# Ruling out fractional charges with products of consecutive integers: two B–O π bonds and one lone pair of the molecule O=BF with its O–B bond stretched to 1.35 Å

The molecule BFO (SMILES O=BF), with its O–B bond stretched from 1.19 to 1.35 Å. It lies along z. We keep 6 electrons in 5 atom-centred combinations of RHF/cc-pVDZ orbitals, and freeze the other 16. They are 1 = px(F), 2 = px(O), 3 = px(B), 4 = py(O), 5 = py(B). Only h_pp and the Coulomb integrals (pp|qq) are kept, with the mean field of the other repulsion integrals included in h.

H = Σ h_pq E_pq + ½ Σ (pq|rs) (E_pq E_rs − δ_qr E_ps), where E_pq = a†_p↑ a_q↑ + a†_p↓ a_q↓. It is defined by these rounded integrals, in units of 5 millihartree, with h_pq = h_qp and (pq|rs) = (qp|rs) = (rs|pq). Any others are zero.
h11 = −511, h22 = −573, h33 = −398, h44 = −574, h55 = −397
(11|11) = 186, (11|22) = 40, (11|33) = 69, (11|44) = 41, (11|55) = 73, (22|22) = 161, (22|33) = 67, (22|44) = 144, (22|55) = 65, (33|33) = 103, (33|44) = 66, (33|55) = 91, (44|44) = 160, (44|55) = 67, (55|55) = 100

Proved bounds with decimals are rounded down, and the gaps between bounds come from the printed numbers. Means, estimates and other approximate numbers below are rounded one at a time, so a list of them can miss its exact total in the last digit, and one that shows as zero may just be small. The bounds and gains that are used to compare choices come from unrounded coefficients, so a proof with rounded ones can differ from them. Choices that are combined are tuned again together, so their gains do not simply add.

With no hopping, H depends only on the occupations n_p, which are 0, 1 or 2 and add up to 6:
H = Σ h_pp n_p + ½ Σ (pp|pp) n_p (n_p − 1) + Σ_{p<q} (pp|qq) n_p n_q.
Its lowest value E belongs to the best way of assigning whole electrons to the atoms' orbitals. Finding that is hard in general, and a lower bound that is to stay tight as a real molecule's bonds are pulled apart has to solve a problem of this type. The aim is to prove which assignment is best without listing them all.

## Letting the occupations be any real numbers

Eliminate n5 with the total, and complete the square in each of the others. The weights are all positive, and the constant that is left gives E ≥ −1939.72. All the squares vanish when every orbital has the same potential, as in electronegativity equalization, which happens at
n ≈ (2.22, 1.64, 0.66, 1.70, −0.21).

## A good assignment

Rounding these so as to keep their total gives the occupations 21120, with the energy −1926. Now try moving one electron at a time.
From 21120, the best moves change the energy by 17 for 3 → 2, 9 for 3 → 5, 1 for 4 → 2 and 94 for 4 → 5. None of them lowers it, so E ≤ −1926.

## Using that they are integers

Any sum q of occupations, with signs, is an integer, so (q − k)(q − k − 1) ≥ 0 for every integer k. Products of any two of the n_p and 2 − n_p are nonnegative too. We may subtract positive multiples of these from H, so long as its quadratic part stays positive, and complete the squares again. A product can help only if it is negative where the bound is now reached. And if the proof is to be exact, the product must be zero for the best assignment.

So in each round we use the unrounded occupations to evaluate (q − k)(q − k − 1) for every short sum q, with the k that makes it lowest, and every product of two of the n_p and 2 − n_p. Each table below has up to ten of the negative ones, picked to favour those that are short, strongly negative, and zero for our assignment. Rounding their tuned multiples can make the quadratic part negative, so we try five choices of safety margin and number of decimals, and keep the first whose bound rounds up to the highest integer.

## Round 1

With sums of up to three occupations, there are 110 products to choose from.

| product | its value there | gain, if it alone is added (computed) |
| --- | --- | --- |
| (2 − n1)(2 − n5) | −0.49 | 3.3 |
| (n1 − 2)(n1 − 3) | −0.17 | 3.3 |
| (n2 − 1)(n2 − 2) | −0.23 | 2.0 |
| (n4 − 1)(n4 − 2) | −0.21 | 1.4 |
| n1 (2 − n1) | −0.49 | 3.3 |
| n3 (n3 − 1) | −0.23 | 1.2 |
| n5 (n5 + 1) | −0.17 | 0.4 |
| (n2 + n5 − 1)(n2 + n5 − 2) | −0.24 | 1.0 |
| (n3 + n5)(n3 + n5 − 1) | −0.25 | 6.2 |
| (n4 + n5 − 1)(n4 + n5 − 2) | −0.25 | 1.6 |

Each of these is zero for 21120.

Tuning all the multiples together, and leaving out those that add little, subtract
8.2(n2 − 1)(n2 − 2) + 6.6(n4 − 1)(n4 − 2) + 3.4 n1 (2 − n1) + 4.9 n3 (n3 − 1) + 3.1 n5 (n5 + 1) + 28.9(n3 + n5)(n3 + n5 − 1)
Completing the squares exactly then gives E ≥ −1927.39.

## Round 2

With the best multiples the quadratic part becomes flat in some directions, so the bound is now reached on a whole line or plane, and what matters is a product's mean over a distribution there. The distribution that the products so far can't rule out has means and variances of about
(1.99, 1.17, 0.92, 1.94, −0.02) and (0.02, 0.14, 0.08, 0.06, 0.02).

| product | its mean there | gain, if it alone is added (computed) |
| --- | --- | --- |
| (n1 + n3 − 2)(n1 + n3 − 3) | −0.05 | 0.1 |
| (n1 − n2)(n1 − n2 − 1) | −0.07 | 0.2 |
| (n2 + n3 − 2)(n2 + n3 − 3) | −0.07 | 0.1 |
| (n2 + n4 − 3)(n2 + n4 − 4) | −0.07 | 0.3 |
| (n1 + n3 + n5 − 2)(n1 + n3 + n5 − 3) | −0.07 | 0.3 |
| (n1 + n4 + n5 − 3)(n1 + n4 + n5 − 4) | −0.07 | 0.1 |
| (n1 + n5 − n2)(n1 + n5 − n2 − 1) | −0.09 | 0.1 |
| (n1 − n2 − n3 + 1)(n1 − n2 − n3) | −0.08 | 0.1 |
| (n1 − n2 − n4 + 2)(n1 − n2 − n4 + 1) | −0.10 | 0.3 |
| (n2 + n3 − n5 − 2)(n2 + n3 − n5 − 3) | −0.07 | 0.0 |

Each of these is zero for 21120.

Tuning all the multiples together, and leaving out those that add little, subtract in all
12(n2 − 1)(n2 − 2) + 3(n4 − 1)(n4 − 2) + 16 n1 (2 − n1) + (n1 + n3 − 2)(n1 + n3 − 3) + 35(n1 + n3 + n5 − 2)(n1 + n3 + n5 − 3)
Completing the squares exactly then gives E ≥ −1926.15.

## Result

Every assignment has an integer energy, so the bound can be rounded up. That proves that E = −1926 exactly for this Hamiltonian, and that no assignment is better than 21120. Letting the occupations be any real numbers made the first bound too low by about 69 millihartree.

# The same method for 12 electrons in 10 orbitals of diaminocarbene with its N1–C–N3 angle at 95°

Diaminocarbene (CH₄N₂, SMILES N[C]N, with its heavy atoms numbered from the left), with its N1–C–N3 angle set to 95°. Bond lengths in Å: N1–C, C–N3 1.33; N3–H7 1.00. We keep 12 electrons in 10 atom-centred combinations of RHF/6-31G orbitals, and freeze the other 12. They are 1 = sp(N1→C), 2 = sp(C→N1), 3 = sp(C→N3), 4 = sp(N3→C), 5 = sp(N3→H7), 6 = s(H7), 7 = p(N1), 8 = p(N3), 9 = sp(C), 10 = p(C). Only h_pp and the Coulomb integrals (pp|qq) are kept, with the mean field of the other repulsion integrals included in h.

H = Σ h_pq E_pq + ½ Σ (pq|rs) (E_pq E_rs − δ_qr E_ps), where E_pq = a†_p↑ a_q↑ + a†_p↓ a_q↓. It is defined by these rounded integrals, in millihartree, with h_pq = h_qp and (pq|rs) = (qp|rs) = (rs|pq). Any others are zero.
h1,1 = −5104, h2,2 = −5241, h3,3 = −5379, h4,4 = −5860, h5,5 = −5443, h6,6 = −3571, h7,7 = −4315, h8,8 = −5071, h9,9 = −4614, h10,10 = −4924
(1,1|1,1) = 971, (1,1|2,2) = 555, (1,1|3,3) = 420, (1,1|4,4) = 327, (1,1|5,5) = 263, (1,1|6,6) = 187, (1,1|7,7) = 697, (1,1|8,8) = 277, (1,1|9,9) = 353, (1,1|10,10) = 411, (2,2|2,2) = 807, (2,2|3,3) = 668, (2,2|4,4) = 420, (2,2|5,5) = 323, (2,2|6,6) = 230, (2,2|7,7) = 411, (2,2|8,8) = 332, (2,2|9,9) = 557, (2,2|10,10) = 627, (3,3|3,3) = 804, (3,3|4,4) = 553, (3,3|5,5) = 412, (3,3|6,6) = 276, (3,3|7,7) = 332, (3,3|8,8) = 411, (3,3|9,9) = 556, (3,3|10,10) = 626, (4,4|4,4) = 964, (4,4|5,5) = 748, (4,4|6,6) = 396, (4,4|7,7) = 278, (4,4|8,8) = 695, (4,4|9,9) = 352, (4,4|10,10) = 411, (5,5|5,5) = 955, (5,5|6,6) = 531, (5,5|7,7) = 232, (5,5|8,8) = 697, (5,5|9,9) = 288, (5,5|10,10) = 324, (6,6|6,6) = 801, (6,6|7,7) = 170, (6,6|8,8) = 404, (6,6|9,9) = 227, (6,6|10,10) = 237, (7,7|7,7) = 683, (7,7|8,8) = 246, (7,7|9,9) = 289, (7,7|10,10) = 336, (8,8|8,8) = 683, (8,8|9,9) = 289, (8,8|10,10) = 336, (9,9|9,9) = 645, (9,9|10,10) = 556, (10,10|10,10) = 637

With no hopping, H depends only on the occupations n_p, which are 0, 1 or 2 and add up to 12:
H = Σ h_pp n_p + ½ Σ (pp|pp) n_p (n_p − 1) + Σ_{p<q} (pp|qq) n_p n_q.
Its lowest value E belongs to the best way of assigning whole electrons to the atoms' orbitals.

## Letting the occupations be any real numbers

Eliminate n10 with the total, and complete the square in each of the others. The weights are all positive, and the constant that is left gives E ≥ −32660.3. All the squares vanish when every orbital has the same potential, as in electronegativity equalization, which happens at
n ≈ (1.64, 0.27, 0.27, 1.59, 1.52, 0.58, 1.48, 1.34, 2.25, 1.07).

## A good assignment

Rounding these so as to keep their total gives the occupations 2002211121, with the energy −32341. Now try moving one electron at a time.
From 2002211121, the best moves change the energy by −143 for 4 → 3, −148 for 5 → 2, −158 for 5 → 3 and −192 for 5 → 10. Take 5 → 10.
From 2002111122, the best moves change the energy by 46 for 1 → 7, 51 for 8 → 5, 44 for 10 → 2 and 34 for 10 → 3. None of them lowers it, so E ≤ −32533.

## Round 1

With sums of up to four occupations, there are 2450 products to choose from.

| product | its value there | gain, if it alone is added (computed) |
| --- | --- | --- |
| (n1 − 1)(n1 − 2) | −0.23 | 14 |
| (n4 − 1)(n4 − 2) | −0.24 | 17 |
| (n5 − 1)(n5 − 2) | −0.25 | 24 |
| (n7 − 1)(n7 − 2) | −0.25 | 22 |
| (n8 − 1)(n8 − 2) | −0.22 | 7 |
| (n9 − 2)(n9 − 3) | −0.19 | 5 |
| n2 (n2 − 1) | −0.20 | 5 |
| n3 (n3 − 1) | −0.20 | 5 |
| n6 (n6 − 1) | −0.24 | 47 |
| n9 (2 − n9) | −0.56 | 5 |

Each of these is zero for 2002111122.

Tuning all the multiples together, and leaving out those that add little, subtract
38(n4 − 1)(n4 − 2) + 70(n5 − 1)(n5 − 2) + 73(n7 − 1)(n7 − 2) + 27(n8 − 1)(n8 − 2) + 44 n2 (n2 − 1) + 33 n3 (n3 − 1) + 161 n6 (n6 − 1) + 21 n9 (2 − n9)
Completing the squares exactly then gives E ≥ −32561.4.

## Round 2

With the best multiples the quadratic part becomes flat in some directions, so the bound is now reached on a whole line or plane, and what matters is a product's mean over a distribution there. The distribution that the products so far can't rule out has means and variances of about
(1.99, 0.00, 0.00, 2.00, 1.14, 0.98, 1.04, 1.14, 2.00, 1.70) and (0.02, 0.00, 0.00, 0.00, 0.12, 0.01, 0.04, 0.12, 0.00, 0.00).

| product | its mean there | gain, if it alone is added (computed) |
| --- | --- | --- |
| (n10 − 1)(n10 − 2) | −0.21 | 5 |
| (n1 + n10 − 3)(n1 + n10 − 4) | −0.20 | 2 |
| (n2 + n10 − 1)(n2 + n10 − 2) | −0.21 | 5 |
| (n2 − n10 + 2)(n2 − n10 + 1) | −0.21 | 2 |
| (n3 + n10 − 1)(n3 + n10 − 2) | −0.21 | 4 |
| (n3 − n10 + 2)(n3 − n10 + 1) | −0.21 | 2 |
| (n4 + n10 − 3)(n4 + n10 − 4) | −0.21 | 2 |
| (n5 + n8 − 2)(n5 + n8 − 3) | −0.20 | 6 |
| (n6 + n10 − 2)(n6 + n10 − 3) | −0.21 | 2 |
| (n9 + n10 − 3)(n9 + n10 − 4) | −0.21 | 6 |

Each of these is zero for 2002111122.

Tuning all the multiples together, and leaving out those that add little, subtract in all
38(n4 − 1)(n4 − 2) + 71(n5 − 1)(n5 − 2) + 76(n7 − 1)(n7 − 2) + 23(n8 − 1)(n8 − 2) + 26 n2 (n2 − 1) + 155 n6 (n6 − 1) + 16 n9 (2 − n9) + 26(n2 + n10 − 1)(n2 + n10 − 2) + 16(n3 + n10 − 1)(n3 + n10 − 2) + 23(n5 + n8 − 2)(n5 + n8 − 3) + 16(n9 + n10 − 3)(n9 + n10 − 4)
Completing the squares exactly then gives E ≥ −32547.8.

## Round 3

With the best multiples the quadratic part becomes flat in some directions, so the bound is now reached on a whole line or plane, and what matters is a product's mean over a distribution there. The distribution that the products so far can't rule out has means and variances of about
(1.97, 0.03, 0.23, 1.86, 1.13, 0.95, 1.04, 1.27, 1.99, 1.53) and (0.02, 0.03, 0.07, 0.12, 0.11, 0.05, 0.04, 0.19, 0.02, 0.43).

| product | its mean there | gain, if it alone is added (computed) |
| --- | --- | --- |
| n3 (n3 − 1) | −0.11 | 1 |
| (n1 + n3 − 2)(n1 + n3 − 3) | −0.14 | 1 |
| (n2 − n3 + 1)(n2 − n3) | −0.13 | 0 |
| (n3 − n7 + 1)(n3 − n7) | −0.15 | 0 |
| (n3 − n9 + 2)(n3 − n9 + 1) | −0.17 | 2 |
| (n8 + n10 − 2)(n8 + n10 − 3) | −0.12 | 0 |
| (n3 + n5 + n6 − 2)(n3 + n5 + n6 − 3) | −0.16 | 1 |
| (n4 + n5 + n8 − 4)(n4 + n5 + n8 − 5) | −0.17 | 11 |
| (n8 + n9 + n10 − 4)(n8 + n9 + n10 − 5) | −0.17 | 0 |
| (n2 + n7 + n9 + n10 − 4)(n2 + n7 + n9 + n10 − 5) | −0.22 | 1 |

Each of these is zero for 2002111122.

Tuning all the multiples together, and leaving out those that add little, subtract in all
45(n4 − 1)(n4 − 2) + 83(n5 − 1)(n5 − 2) + 81(n7 − 1)(n7 − 2) + 14(n8 − 1)(n8 − 2) + 22 n2 (n2 − 1) + 81 n6 (n6 − 1) + 14 n9 (2 − n9) + 28(n2 + n10 − 1)(n2 + n10 − 2) + 17(n3 + n10 − 1)(n3 + n10 − 2) + 13(n5 + n8 − 2)(n5 + n8 − 3) + 14(n9 + n10 − 3)(n9 + n10 − 4) + 18(n3 − n9 + 2)(n3 − n9 + 1) + 111(n4 + n5 + n8 − 4)(n4 + n5 + n8 − 5)
Completing the squares exactly then gives E ≥ −32533.8.

## Result

Every assignment has an integer energy, so the bound can be rounded up. That proves that E = −32533 exactly for this Hamiltonian, and that no assignment is better than 2002111122. Letting the occupations be any real numbers made the first bound too low by about 127 millihartree.

# The same method for 12 electrons in 10 orbitals of diaminocarbene with its N1–C–N3 angle at 115°

Diaminocarbene (CH₄N₂, SMILES N[C]N, with its heavy atoms numbered from the left), with its N1–C–N3 angle set to 115°. Bond lengths in Å: N1–C, C–N3 1.33; N3–H7 1.00. We keep 12 electrons in 10 atom-centred combinations of RHF/6-31G orbitals, and freeze the other 12. They are 1 = sp(N1→C), 2 = sp(C→N1), 3 = sp(C→N3), 4 = sp(N3→C), 5 = sp(N3→H7), 6 = s(H7), 7 = p(N1), 8 = p(C), 9 = p(N3), 10 = sp(C). Only h_pp and the Coulomb integrals (pp|qq) are kept, with the mean field of the other repulsion integrals included in h.

H = Σ h_pq E_pq + ½ Σ (pq|rs) (E_pq E_rs − δ_qr E_ps), where E_pq = a†_p↑ a_q↑ + a†_p↓ a_q↓. It is defined by these rounded integrals, in millihartree, with h_pq = h_qp and (pq|rs) = (qp|rs) = (rs|pq). Any others are zero.
h1,1 = −4986, h2,2 = −5236, h3,3 = −5383, h4,4 = −5777, h5,5 = −5383, h6,6 = −3542, h7,7 = −4208, h8,8 = −4926, h9,9 = −5001, h10,10 = −4627
(1,1|1,1) = 976, (1,1|2,2) = 562, (1,1|3,3) = 413, (1,1|4,4) = 293, (1,1|5,5) = 237, (1,1|6,6) = 175, (1,1|7,7) = 699, (1,1|8,8) = 413, (1,1|9,9) = 249, (1,1|10,10) = 360, (2,2|2,2) = 816, (2,2|3,3) = 669, (2,2|4,4) = 413, (2,2|5,5) = 317, (2,2|6,6) = 227, (2,2|7,7) = 416, (2,2|8,8) = 630, (2,2|9,9) = 327, (2,2|10,10) = 552, (3,3|3,3) = 813, (3,3|4,4) = 560, (3,3|5,5) = 413, (3,3|6,6) = 275, (3,3|7,7) = 327, (3,3|8,8) = 629, (3,3|9,9) = 415, (3,3|10,10) = 552, (4,4|4,4) = 969, (4,4|5,5) = 744, (4,4|6,6) = 394, (4,4|7,7) = 250, (4,4|8,8) = 412, (4,4|9,9) = 697, (4,4|10,10) = 359, (5,5|5,5) = 952, (5,5|6,6) = 531, (5,5|7,7) = 208, (5,5|8,8) = 325, (5,5|9,9) = 697, (5,5|10,10) = 295, (6,6|6,6) = 804, (6,6|7,7) = 158, (6,6|8,8) = 237, (6,6|9,9) = 404, (6,6|10,10) = 234, (7,7|7,7) = 684, (7,7|8,8) = 337, (7,7|9,9) = 220, (7,7|10,10) = 294, (8,8|8,8) = 637, (8,8|9,9) = 337, (8,8|10,10) = 550, (9,9|9,9) = 684, (9,9|10,10) = 294, (10,10|10,10) = 648

With no hopping, H depends only on the occupations n_p, which are 0, 1 or 2 and add up to 12:
H = Σ h_pp n_p + ½ Σ (pp|pp) n_p (n_p − 1) + Σ_{p<q} (pp|qq) n_p n_q.
Its lowest value E belongs to the best way of assigning whole electrons to the atoms' orbitals.

## Letting the occupations be any real numbers

Eliminate n10 with the total, and complete the square in each of the others. The weights are all positive, and the constant that is left gives E ≥ −32311.3. All the squares vanish when every orbital has the same potential, as in electronegativity equalization, which happens at
n ≈ (1.59, 0.34, 0.32, 1.55, 1.60, 0.57, 1.52, 1.18, 1.30, 2.02).

## A good assignment

Rounding these so as to keep their total gives the occupations 2002211112, with the energy −31989. Now try moving one electron at a time.
From 2002211112, the best moves change the energy by −158 for 4 → 3, −156 for 5 → 3, −185 for 5 → 8 and −149 for 9 → 8. Take 5 → 8.
From 2002111212, the best moves change the energy by 41 for 1 → 7, 38 for 8 → 2, 29 for 8 → 3 and 36 for 9 → 5. None of them lowers it, so E ≤ −32174.

## Round 1

With sums of up to four occupations, there are 2450 products to choose from.

| product | its value there | gain, if it alone is added (computed) |
| --- | --- | --- |
| (n1 − 1)(n1 − 2) | −0.24 | 19 |
| (n4 − 1)(n4 − 2) | −0.25 | 22 |
| (n5 − 1)(n5 − 2) | −0.24 | 17 |
| (n7 − 1)(n7 − 2) | −0.25 | 22 |
| (n8 − 1)(n8 − 2) | −0.15 | 1 |
| (n9 − 1)(n9 − 2) | −0.21 | 5 |
| n2 (n2 − 1) | −0.23 | 8 |
| n3 (n3 − 1) | −0.22 | 8 |
| n6 (n6 − 1) | −0.24 | 48 |
| (n3 + n8 − 1)(n3 + n8 − 2) | −0.25 | 10 |

Each of these is zero for 2002111212.

Tuning all the multiples together, and leaving out those that add little, subtract
51(n4 − 1)(n4 − 2) + 73(n5 − 1)(n5 − 2) + 72(n7 − 1)(n7 − 2) + 21(n8 − 1)(n8 − 2) + 13(n9 − 1)(n9 − 2) + 49 n2 (n2 − 1) + 32 n3 (n3 − 1) + 179 n6 (n6 − 1)
Completing the squares exactly then gives E ≥ −32199.9.

## Round 2

With the best multiples the quadratic part becomes flat in some directions, so the bound is now reached on a whole line or plane, and what matters is a product's mean over a distribution there. The distribution that the products so far can't rule out has means and variances of about
(1.85, 0.05, 0.05, 1.94, 1.34, 0.91, 1.21, 1.67, 1.02, 1.96) and (0.09, 0.05, 0.05, 0.06, 0.22, 0.08, 0.17, 0.22, 0.02, 0.01).

| product | its mean there | gain, if it alone is added (computed) |
| --- | --- | --- |
| (n2 + n8 − 1)(n2 + n8 − 2) | −0.14 | 1 |
| (n3 + n8 − 1)(n3 + n8 − 2) | −0.14 | 1 |
| (n4 + n5 − 3)(n4 + n5 − 4) | −0.15 | 1 |
| (n4 − n8)(n4 − n8 − 1) | −0.14 | 0 |
| (n5 + n6 − 2)(n5 + n6 − 3) | −0.15 | 3 |
| (n6 − n8 + 1)(n6 − n8) | −0.15 | 0 |
| (n2 + n8 + n10 − 3)(n2 + n8 + n10 − 4) | −0.19 | 5 |
| (n3 + n8 + n10 − 3)(n3 + n8 + n10 − 4) | −0.19 | 1 |
| (n4 + n5 + n9 − 4)(n4 + n5 + n9 − 5) | −0.20 | 17 |
| (n5 + n6 + n9 − 3)(n5 + n6 + n9 − 4) | −0.19 | 11 |

Each of these is zero for 2002111212.

Tuning all the multiples together, and leaving out those that add little, subtract in all
30(n4 − 1)(n4 − 2) + 80(n5 − 1)(n5 − 2) + 80(n7 − 1)(n7 − 2) + 11(n8 − 1)(n8 − 2) + 26 n2 (n2 − 1) + 16 n3 (n3 − 1) + 147 n6 (n6 − 1) + 34(n2 + n8 + n10 − 3)(n2 + n8 + n10 − 4) + 25(n3 + n8 + n10 − 3)(n3 + n8 + n10 − 4) + 75(n4 + n5 + n9 − 4)(n4 + n5 + n9 − 5) + 49(n5 + n6 + n9 − 3)(n5 + n6 + n9 − 4)
Completing the squares exactly then gives E ≥ −32175.8.

## Round 3

With the best multiples the quadratic part becomes flat in some directions, so the bound is now reached on a whole line or plane, and what matters is a product's mean over a distribution there. The distribution that the products so far can't rule out has means and variances of about
(1.47, 0.34, 0.32, 1.92, 1.10, 0.96, 1.70, 1.16, 1.02, 2.02) and (0.15, 0.22, 0.22, 0.07, 0.09, 0.04, 0.21, 0.14, 0.05, 0.00).

| product | its mean there | gain, if it alone is added (computed) |
| --- | --- | --- |
| (n1 − 1)(n1 − 2) | −0.10 | 1 |
| (n1 + n5 − 2)(n1 + n5 − 3) | −0.22 | 0 |
| (n1 − n6)(n1 − n6 − 1) | −0.21 | 1 |
| (n1 − n9)(n1 − n9 − 1) | −0.18 | 0 |
| (n2 + n9 − 1)(n2 + n9 − 2) | −0.16 | 0 |
| (n2 − n7 + 2)(n2 − n7 + 1) | −0.17 | 1 |
| (n5 + n8 − 2)(n5 + n8 − 3) | −0.17 | 0 |
| (n5 − n7 + 1)(n5 − n7) | −0.21 | 0 |
| (n6 + n7 − 2)(n6 + n7 − 3) | −0.16 | 0 |
| (n1 + n4 + n5 − 4)(n1 + n4 + n5 − 5) | −0.23 | 0 |

Each of these is zero for 2002111212.

Tuning all the multiples together, and leaving out those that add little, subtract in all
35.6(n4 − 1)(n4 − 2) + 83.6(n5 − 1)(n5 − 2) + 63(n7 − 1)(n7 − 2) + 14.3(n8 − 1)(n8 − 2) + 15.8 n2 (n2 − 1) + 21.2 n3 (n3 − 1) + 131.2 n6 (n6 − 1) + 30.2(n2 + n8 + n10 − 3)(n2 + n8 + n10 − 4) + 27.7(n3 + n8 + n10 − 3)(n3 + n8 + n10 − 4) + 86.8(n4 + n5 + n9 − 4)(n4 + n5 + n9 − 5) + 40(n5 + n6 + n9 − 3)(n5 + n6 + n9 − 4) + 27.6(n1 − 1)(n1 − 2)
Completing the squares exactly then gives E ≥ −32174.2.

## Result

Every assignment has an integer energy, so the bound can be rounded up. That proves that E = −32174 exactly for this Hamiltonian, and that no assignment is better than 2002111212. Letting the occupations be any real numbers made the first bound too low by about 137 millihartree.

# The same method for 12 electrons in 10 orbitals of diaminocarbene with its N1–C–N3 angle at 180°

Diaminocarbene (CH₄N₂, SMILES N[C]N, with its heavy atoms numbered from the left), with its N1–C–N3 angle set to 180°. It lies in the yz plane. Bond lengths in Å: N1–C, C–N3 1.33; N3–H7 1.00. We keep 12 electrons in 10 atom-centred combinations of RHF/6-31G orbitals, and freeze the other 12. They are 1 = sp(N1→C), 2 = sp(C→N1), 3 = sp(C→N3), 4 = sp(N3→C), 5 = sp(N3→H7), 6 = s(H7), 7 = px(N1), 8 = px(C), 9 = px(N3), 10 = pz(C). Only h_pp and the Coulomb integrals (pp|qq) are kept, with the mean field of the other repulsion integrals included in h.

H = Σ h_pq E_pq + ½ Σ (pq|rs) (E_pq E_rs − δ_qr E_ps), where E_pq = a†_p↑ a_q↑ + a†_p↓ a_q↓. It is defined by these rounded integrals, in millihartree, with h_pq = h_qp and (pq|rs) = (qp|rs) = (rs|pq). Any others are zero.
h1,1 = −4825, h2,2 = −5193, h3,3 = −5405, h4,4 = −5673, h5,5 = −5342, h6,6 = −3534, h7,7 = −4105, h8,8 = −4918, h9,9 = −4934, h10,10 = −4733
(1,1|1,1) = 982, (1,1|2,2) = 570, (1,1|3,3) = 367, (1,1|4,4) = 250, (1,1|5,5) = 208, (1,1|6,6) = 169, (1,1|7,7) = 705, (1,1|8,8) = 413, (1,1|9,9) = 214, (1,1|10,10) = 402, (2,2|2,2) = 828, (2,2|3,3) = 601, (2,2|4,4) = 368, (2,2|5,5) = 287, (2,2|6,6) = 216, (2,2|7,7) = 425, (2,2|8,8) = 633, (2,2|9,9) = 295, (2,2|10,10) = 591, (3,3|3,3) = 829, (3,3|4,4) = 570, (3,3|5,5) = 423, (3,3|6,6) = 280, (3,3|7,7) = 295, (3,3|8,8) = 634, (3,3|9,9) = 425, (3,3|10,10) = 588, (4,4|4,4) = 980, (4,4|5,5) = 755, (4,4|6,6) = 398, (4,4|7,7) = 215, (4,4|8,8) = 413, (4,4|9,9) = 704, (4,4|10,10) = 396, (5,5|5,5) = 955, (5,5|6,6) = 530, (5,5|7,7) = 185, (5,5|8,8) = 326, (5,5|9,9) = 700, (5,5|10,10) = 320, (6,6|6,6) = 798, (6,6|7,7) = 154, (6,6|8,8) = 237, (6,6|9,9) = 404, (6,6|10,10) = 240, (7,7|7,7) = 688, (7,7|8,8) = 338, (7,7|9,9) = 190, (7,7|10,10) = 325, (8,8|8,8) = 635, (8,8|9,9) = 338, (8,8|10,10) = 532, (9,9|9,9) = 688, (9,9|10,10) = 321, (10,10|10,10) = 558

With no hopping, H depends only on the occupations n_p, which are 0, 1 or 2 and add up to 12:
H = Σ h_pp n_p + ½ Σ (pp|pp) n_p (n_p − 1) + Σ_{p<q} (pp|qq) n_p n_q.
Its lowest value E belongs to the best way of assigning whole electrons to the atoms' orbitals.

## Letting the occupations be any real numbers

Eliminate n10 with the total, and complete the square in each of the others. The weights are all positive, and the constant that is left gives E ≥ −31854.4. All the squares vanish when every orbital has the same potential, as in electronegativity equalization, which happens at
n ≈ (1.27, 0.82, 0.83, 1.18, 1.66, 0.61, 1.75, 0.95, 1.50, 1.44).

## A good assignment

Rounding these so as to keep their total gives the occupations 1111212111, with the energy −31765. Now try moving one electron at a time.
From 1111212111, the best moves change the energy by 59 for 5 → 4, 3 for 5 → 9, 53 for 6 → 9 and 43 for 8 → 10. None of them lowers it, so E ≤ −31765.

## Round 1

With sums of up to four occupations, there are 2450 products to choose from.

| product | its value there | gain, if it alone is added (computed) |
| --- | --- | --- |
| (n1 − 1)(n1 − 2) | −0.20 | 8 |
| (n10 − 1)(n10 − 2) | −0.25 | 7 |
| (n4 − 1)(n4 − 2) | −0.14 | 3 |
| (n5 − 1)(n5 − 2) | −0.22 | 12 |
| (n7 − 1)(n7 − 2) | −0.19 | 6 |
| (n9 − 1)(n9 − 2) | −0.25 | 14 |
| n2 (n2 − 1) | −0.15 | 2 |
| n3 (n3 − 1) | −0.14 | 2 |
| n6 (n6 − 1) | −0.24 | 40 |
| (n3 + n5 − 2)(n3 + n5 − 3) | −0.25 | 9 |

Each of these is zero for 1111212111.

Tuning all the multiples together, and leaving out those that add little, subtract
40(n1 − 1)(n1 − 2) + 10(n10 − 1)(n10 − 2) + 41(n4 − 1)(n4 − 2) + 61(n5 − 1)(n5 − 2) + 24(n7 − 1)(n7 − 2) + 35(n9 − 1)(n9 − 2) + 206 n6 (n6 − 1)
Completing the squares exactly then gives E ≥ −31773.9.

## Round 2

With the best multiples the quadratic part becomes flat in some directions, so the bound is now reached on a whole line or plane, and what matters is a product's mean over a distribution there. The distribution that the products so far can't rule out has means and variances of about
(1.00, 1.08, 1.07, 1.00, 1.44, 0.94, 1.99, 0.75, 1.68, 1.03) and (0.00, 0.01, 0.01, 0.00, 0.25, 0.05, 0.01, 0.01, 0.22, 0.03).

| product | its mean there | gain, if it alone is added (computed) |
| --- | --- | --- |
| n8 (n8 − 1) | −0.18 | 2 |
| (n1 + n8 − 1)(n1 + n8 − 2) | −0.18 | 2 |
| (n3 − n8)(n3 − n8 − 1) | −0.19 | 1 |
| (n4 + n8 − 1)(n4 + n8 − 2) | −0.17 | 1 |
| (n4 − n8)(n4 − n8 − 1) | −0.18 | 2 |
| (n5 + n6 − 2)(n5 + n6 − 3) | −0.17 | 6 |
| (n6 + n8 − 1)(n6 + n8 − 2) | −0.20 | 2 |
| (n7 + n8 − 2)(n7 + n8 − 3) | −0.16 | 1 |
| (n7 − n8 − 1)(n7 − n8 − 2) | −0.18 | 2 |
| (n8 − n10 + 1)(n8 − n10) | −0.20 | 2 |

Each of these is zero for 1111212111.

Tuning all the multiples together, and leaving out those that add little, subtract in all
36(n1 − 1)(n1 − 2) + 7(n10 − 1)(n10 − 2) + 54(n4 − 1)(n4 − 2) + 51(n5 − 1)(n5 − 2) + 33(n7 − 1)(n7 − 2) + 15(n9 − 1)(n9 − 2) + 220 n6 (n6 − 1) + 17 n8 (n8 − 1) + 51(n5 + n6 − 2)(n5 + n6 − 3)
Completing the squares exactly then gives E ≥ −31765.6.

## Result

Every assignment has an integer energy, so the bound can be rounded up. That proves that E = −31765 exactly for this Hamiltonian, and that no assignment is better than 1111212111. Letting the occupations be any real numbers made the first bound too low by about 89 millihartree.